Two-electron density-matrix bounds for doublet CoF⁺, (13e, 9o)

The bond length is set to 1.68 Å. H is the Coulomb Hamiltonian of 13 electrons in the 9 natural orbitals of a ²A₂ CASSCF/def2-SVP solution, with 11 inner orbitals (7 a₁, 2 b₁, 2 b₂) kept full. This finite model is defined by its integrals in double precision, and its lower bounds say nothing about the continuum.

Orbitals (C2v labels; main atomic weights; outer means beyond the valence shells):
1 (b₁), 2 (b₂): F 2pπ
3 (a₁): σ; F 2p 82%, Co 3d 11%
4 (b₁), 5 (b₂): Co 3dπ
6 (a₁), 7 (a₂): Co 3dδ
8 (a₁): Co 3dσ
9 (a₁): partly outer σ

The determinant Φ with occupations |222222100⟩ and unpaired spins up lies at −1480.2076 hartree. E is H's lowest doublet eigenvalue, in millihartree (mEh) from there, and −E will be called the correlation energy. How closely does each positivity condition bound E, and what does it forbid?

Energy bounds are rounded outwards (lower ones down, upper ones up). The gaps and percentages that follow come from the printed numbers, and are rounded down where marked ≥.

⟨H⟩ is linear in the one- and two-electron density matrices (the moments), so its minimum under conditions that every state obeys is a lower bound, here certified in interval arithmetic. The minimizing moments are called the optimum. With annihilators a, occupations n = a†a and their total N, ⟨B†B⟩ ≥ 0 for any linear combination B of monomials aa (D), a†a† (Q) or a†a (G). For aaa (T1) or a†aa (T2), the three-electron terms cancel in ⟨B†B + BB†⟩ ≥ 0. T2′ is ⟨B†B + CC†⟩ ≥ 0, where C is of type a†aa and B adds single annihilators to it. The moments are averaged over the doublet (Ψ's below, too), and obey the sum rules ⟨S²⟩ = 3/4 and ⟨X(N − 13)⟩ = 0 for X = 1 or a†a. So the 13 electrons form 24 singlet and 54 triplet pairs, and the 5 holes 4 and 6. The 498 distinct moments fill blocks of these sizes.
operators | A₁ | A₂ | B₁ | B₂
D, Q, spin 0 | 17 | 8 | 10 | 10
D, Q, spin 1 | 8 | 8 | 10 | 10
G, spin 0 | 25 | 16 | 20 | 20
G, spin 1 | 25 | 16 | 20 | 20
T1, spin 1/2 | 64 | 56 | 60 | 60
T1, spin 3/2 | 16 | 24 | 22 | 22
T2, spin 1/2 | 196 | 169 | 182 | 182
T2, spin 3/2 | 80 | 80 | 82 | 82

Full CI (466 ²A₂ functions) gives a state Ψ with the leading weights |222222100⟩ 0.879, |222111220⟩ 0.039, |222220120⟩ 0.024, |222202120⟩ 0.018, |222022120⟩ 0.018, |222112210⟩ 0.0083 and occupations 2.000, 2.000, 1.977, 1.915, 1.915, 1.912, 1.048, 0.218, 0.015. Another doublet lies only about 2.9 mEh higher, so an optimum may resemble a mixture of states more than Ψ. Ψ proves E ≤ −38.05 and is numerically exact, so a lower bound's gap to that is its own slack. Among cheaper upper bounds, CISD (76 functions) gives −34.7, CISDT (244 functions) gives −36.55 and CISDTQ (418 functions) gives −37.62, with excitations counted by orbital occupations.

In the ladder, Pauli caps each spin orbital at one electron. An eigenvalue is the least value of a condition's mean square over B with coefficients of norm 1, and the last column has those below −10⁻⁵ of the next two conditions, at each optimum.
conditions | E ≥ | gap | gap over −E | seconds | eigenvalues
D | −21340 | 21301.95 | 55984% | 0.06 | Q −5.5, G −36
D+Pauli | −18012 | 17973.95 | 47238% | 0.09 | Q −1.0, G −9.8
DQ | −807 | 768.95 | 2021% | 0.1 | G −1.1, T1 −0.49
DG | −207.1 | 169.05 | 444% | 0.2 | Q −0.49, T1 −0.49
DQG | −68.4 | 30.35 | 80% | 0.2 | T1 −0.075, T2 −0.12
DQG+T1 | −64.1 | 26.05 | 68% | 0.5 | T2 −0.099, T2′ −0.14
DQG+T2 | −45.74 | 7.69 | 20% | 3.5 | T1 −0.0013, T2′ −0.010
DQG+T1+T2 | −45.49 | 7.44 | 20% | 3.4 | T2′ −0.010
DQG+T1+T2′ | −42.52 | 4.47 | 12% | 3.8 | –

D alone lets orbital 7 [Co 3dδ] hold 6.49 electrons, and Pauli closes 16% of the D gap.

The D+Pauli optimum violates Q, for example on orbital 7 [Co 3dδ]. For B = a†₇↑a†₇↓, B†B = (1−n₇↑)(1−n₇↓) = 1 − n₇↑ − n₇↓ + n₇↑n₇↓ has the rounded mean 0.000 in Ψ, but −1.000 in that optimum. In all, Q closes 96% of the D+Pauli gap. Imposing this inequality alone gives E ≥ −17956, or 0.3% of the gain from Q.

The DQ optimum violates G, for example on orbitals 8 [Co 3dσ] and 9 [partly outer σ]. For B = a†₈↑a₉↑, B†B = (1−n₈↑)n₉↑ = n₉↑ − n₈↑n₉↑ has the mean 0.007 in Ψ, but −0.353 in that optimum. In all, G closes 96% of the DQ gap. Imposing this inequality alone gives E ≥ −805, or 0.3% of the gain from G. All of G on these 2 orbitals gives E ≥ −805, or 0.3% of that gain.

Q closes 82% of the DG gap. Its eigenvalue −0.49 at that optimum belongs to B = 0.51 a†₆↑a†₆↓ + 0.47 a†₇↑a†₇↓ + 0.44 a†₄↑a†₄↓ + 0.44 a†₅↑a†₅↓ + 0.29 a†₈↑a†₈↓ + …

The DQG optimum violates T1, for example on orbitals 4 [Co 3dπ], 7 [Co 3dδ] and 8 [Co 3dσ]. Take B₁ = a₇↓a₇↑a₄↑ and B₂ = a₈↓a₈↑a₄↑ (braces are anticommutators).
rounded mean of | Ψ | DQG
{B₁†, B₁} = n₄↑n₇↑n₇↓ + (1−n₄↑)(1−n₇↑)(1−n₇↓) = 1 − n₄↑ − n₇↑ − n₇↓ + n₄↑n₇↑ + n₄↑n₇↓ + n₇↑n₇↓ | 0.024 | 0.265
{B₂†, B₂} = n₄↑n₈↑n₈↓ + (1−n₄↑)(1−n₈↑)(1−n₈↓) | 0.064 | 0.012
{B₁†, B₂} = [n₄↑ + (1−n₄↑)]a†₇↑a†₇↓a₈↓a₈↑ = a†₇↑a†₇↓a₈↓a₈↑ | 0.000 | −0.125
In the last column the cross term's size exceeds the Cauchy–Schwarz limit √(0.265×0.012) = 0.056. For B = B₁ + 2B₂, ⟨B†B + BB†⟩ = 0.265 + 4×0.012 − 4×0.125 = −0.187, against 0.280 in Ψ. In all, T1 closes 14% of the DQG gap. Imposing this 2×2 block alone gains next to nothing. All of T1 on these 3 orbitals gains next to nothing.

The DQG optimum violates T2, for example on orbitals 7 [Co 3dδ] and 8 [Co 3dσ]. Take B₁ = n₇↓a₇↑, B₂ = n₈↑a₇↑, B₃ = n₈↓a₇↑ and B₄ = a†₇↓a₈↓a₈↑.
rounded mean of | Ψ | DQG
{B₁†, B₁} = n₇↑n₇↓ + (1−n₇↑)n₇↓ = n₇↓ | 0.524 | 0.674
{B₂†, B₂} = n₇↑n₈↑ + (1−n₇↑)n₈↑ | 0.109 | 0.379
{B₃†, B₃} = n₇↑n₈↓ + (1−n₇↑)n₈↓ | 0.109 | 0.379
{B₄†, B₄} = (1−n₇↓)n₈↑n₈↓ + n₇↓(1−n₈↑)(1−n₈↓) | 0.473 | 0.188
{B₁†, B₂} = n₇↑n₇↓n₈↑ + (1−n₇↑)n₇↓n₈↑ = n₇↓n₈↑ | 0.077 | 0.321
{B₁†, B₃} = n₇↑n₇↓n₈↓ + (1−n₇↑)n₇↓n₈↓ = n₇↓n₈↓ | 0.076 | 0.277
{B₁†, B₄} = a†₇↑a†₇↓a₇↓a†₇↓a₈↓a₈↑ = a†₇↑a†₇↓a₈↓a₈↑ | 0.000 | −0.125
{B₂†, B₃} = n₇↑n₈↑n₈↓ + (1−n₇↑)n₈↑n₈↓ = n₈↑n₈↓ | 0.102 | 0.112
{B₂†, B₄} = a†₇↓a₈↓a₈↑a†₇↑a†₈↑a₈↑ = −a†₇↑a†₇↓a₈↓a₈↑ | 0.000 | 0.125
{B₃†, B₄} = a†₇↓a₈↓a₈↑a†₇↑a†₈↓a₈↓ = −a†₇↑a†₇↓a₈↓a₈↑ | 0.000 | 0.125
For B = B₁ − B₂ − B₃ + 2B₄, the last column gives ⟨B†B + BB†⟩ = 0.674 + 0.379 + 0.379 + 4×0.188 − 2×0.321 − 2×0.277 − 4×0.125 + 2×0.112 − 4×0.125 − 4×0.125 = −0.288, against 2.532 in Ψ. In all, T2 closes 75% of the DQG gap. Imposing this 4×4 block alone gains next to nothing. All of T2 on these 2 orbitals gains next to nothing.

The DQG+T1 optimum violates T2, for example on orbitals 4, 5 [Co 3dπ], 6 [Co 3dδ] and 8 [Co 3dσ]. Take B₁ = a†₄↓a₆↓a₅↑, B₂ = a†₅↓a₈↓a₄↑ and B₃ = a†₄↓a₈↓a₅↑, with {B₁†, B₂} = 0.
rounded mean of | Ψ | DQG+T1
{B₁†, B₁} = (1−n₄↓)n₅↑n₆↓ + n₄↓(1−n₅↑)(1−n₆↓) = n₄↓ − n₄↓n₅↑ − n₄↓n₆↓ + n₅↑n₆↓ | 0.045 | 0.101
{B₂†, B₂} = n₄↑(1−n₅↓)n₈↓ + (1−n₄↑)n₅↓(1−n₈↓) | 0.032 | 0.092
{B₃†, B₃} = (1−n₄↓)n₅↑n₈↓ + n₄↓(1−n₅↑)(1−n₈↓) | 0.032 | 0.092
{B₁†, B₃} = [(1−n₄↓)n₅↑ − n₄↓(1−n₅↑)]a†₆↓a₈↓ = −(n₄↓ − n₅↑)a†₆↓a₈↓ | 0.000 | −0.060
{B₂†, B₃} = −[n₈↓ + (1−n₈↓)]a†₄↑a†₄↓a₅↓a₅↑ = −a†₄↑a†₄↓a₅↓a₅↑ | −0.018 | 0.085
For B = B₁ − 2B₂ + 2B₃, the last column gives ⟨B†B + BB†⟩ = 0.101 + 4×0.092 + 4×0.092 − 4×0.060 − 8×0.085 = −0.083, against 0.445 in Ψ. In all, T2 closes 71% of the DQG+T1 gap. Imposing this 3×3 block alone gains next to nothing. All of T2 on these 4 orbitals gives E ≥ −63.5, or 3.2% of the gain from T2.

T2′ closes 40% of the DQG+T1+T2 gap. Its eigenvalue −0.010 at that optimum belongs to B = 0.44 a₅↑ − 0.30 a†₇↑a₈↑a₄↑ + 0.29 a†₆↑a₈↑a₅↑ + 0.27 a†₅↓a₇↓a₇↑ + 0.25 a₂↑ + …

The optima's moments, here and above, are uncertified. In this selection, n with no arrow counts both spins, and S is an orbital's spin.
rounded mean of | Ψ | DQG+T1+T2′ | DQG+T1 | DQG | DQ
n₁, n₂ | 2.000 | 1.996 | 1.985 | 1.989 | 1.511
n₃ | 1.977 | 1.975 | 1.969 | 1.958 | 1.837
n₄, n₅ | 1.915 | 1.770 | 1.523 | 1.650 | 1.846
n₆ | 1.912 | 1.640 | 1.620 | 1.634 | 1.883
n₇ | 1.048 | 1.365 | 1.459 | 1.347 | 1.014
n₈ | 0.218 | 0.471 | 0.908 | 0.757 | 1.025
n₉ | 0.015 | 0.018 | 0.029 | 0.026 | 0.526
a†₈↑a†₈↓a₆↓a₆↑ | −0.146 | −0.096 | −0.131 | −0.137 | 0.000
a†₈↑a†₈↓a₄↓a₄↑ | −0.127 | −0.095 | 0.019 | 0.017 | −0.001
a†₉↑a†₉↓a₃↓a₃↑ | −0.070 | −0.070 | −0.079 | −0.087 | −0.073
S₄·S₆ | −0.020 | −0.013 | 0.007 | 0.002 | −0.005

So −42.52 ≤ E ≤ −38.05. CISD provably holds at least 34.7/68.4 ≥ 50.7% of the correlation energy by DQG, and 34.7/42.52 ≥ 81.6% by DQG+T1+T2′.